Two unequal rooms joined by one door

The hard box 0 < x < 18, 0 < y < 9 has a thin hard wall at x = 10, open for 0 < y < 8. Bound the lowest levels of the continuum −∇².

Bounds, including those on the lowest level's shift, are rounded outwards (lower ones down, upper ones up). Gaps, percentages and the shift come from the printed numbers.

Without the wall, the first levels are 5π²/324 = 0.1523 and 2π²/81 = 0.2437. With the door shut, the first is 181π²/8100 = 0.220543. At energy E, the mode sin qy with q = mπ/9 has κ = √(q² − E), and with unit value at the wall and zero at both ends, its slope drops there by D = κ(coth 10κ + coth 8κ).

Weinstein's method lowers the levels by relaxing ψ = 0 on the wall to the single condition ∫gψ dy = 0. Take g = 6 on (8, 8.25) and 1 on (8.25, 9), so that G = ∫g sin qy dy = [6 cos(8q) − 5 cos(33q/4) − cos(9q)]/q. At E = 0.156:

m | κ | D | G | G²/D ≤
1 | 0.1848054i | −0.035477 | 0.54853 | −8.481
2 | 0.57566 | 1.151 | −1.051 | 0.960
3 | 0.9699 | 1.940 | 1.4663 | 1.109
4 | 1.339 | 2.678 | −1.7605 | 1.158
5 | 1.700 | 3.400 | 1.911 | 1.075
6 | 2.057 | 4.114 | −1.910 | 0.887
7 | 2.4113 | 4.823 | 1.761 | 0.643
8 | 2.7645 | 5.529 | −1.482 | 0.398
9 | 3.1167 | 6.233 | 1.103 | 0.196
10 | 3.468 | 6.936 | −0.6612 | 0.064

The later terms add at most 1.195, for a total of at most −0.796. A negative total means that the constraint removes the one level below E, so λ₁ ≥ 0.156. From above, let ψ solve −∇²ψ = Eψ in each room. Across the door it is piecewise linear, with 0 at the ends and 3 at 4 and 1 at 7.5. Its transform is F = [37/28 sin(4q) + 10/7 sin(15q/2) − 2 sin(8q)]/q². At E = 0.16:

m | κ | D | F | F²D ≤
1 | 0.195328i | −0.076983 | 10.9285 | −9.194
2 | 0.57218 | 1.144 | 1.027 | 1.207
3 | 0.9678 | 1.936 | −1.3203 | 3.375
4 | 1.3377 | 2.675 | −0.060 | 0.010
5 | 1.699 | 3.398 | −0.133 | 0.061
6 | 2.056 | 4.112 | 0.6558 | 1.769
7 | 2.4105 | 4.821 | −0.4107 | 0.814
8 | 2.7637 | 5.527 | 0.079 | 0.035
9 | 3.116 | 6.232 | −0.1447 | 0.131
10 | 3.4677 | 6.935 | 0.152 | 0.161

The later terms add at most 1.113, for a total of at most −0.518. This has the sign of ∫|∇ψ|² − Eψ², so λ₁ ≤ 0.16. With several functions of each kind the sums become matrices, whose negative eigenvalues count the levels. The first row below starts afresh, with a constant g on each piece of wall and a single hat function in each door, and later rows subdivide these, most finely near the wall's tips.

functions g, ψ | λ₁ | λ₂ | λ₃ | λ₄ | λ₁'s gap/shift | time
1, 1 | 0.1554 to 0.1641 | 0.2440 to 0.2452 | 0.3982 to 0.4036 | 0.529 to 0.585 | 14% | 0.1 s
3, 3 | 0.1563 to 0.1593 | 0.2441 to 0.2446 | 0.3988 to 0.4012 | 0.531 to 0.571 | 4.7% | 0.1 s
6, 7 | 0.15658 to 0.15700 | 0.2442 to 0.2443 | 0.3989 to 0.3993 | 0.5323 to 0.5364 | 0.66% | 0.1 s
13, 15 | 0.156640 to 0.156688 | 0.2442 to 0.2443 | 0.3989 to 0.3991 | 0.5325 to 0.5331 | 0.075% | 0.2 s

The shift of λ₁ from the shut room is 0.06385 to 0.06391, and the table divides by the first. That is 94% of what removing the wall would give, with 89% of it open.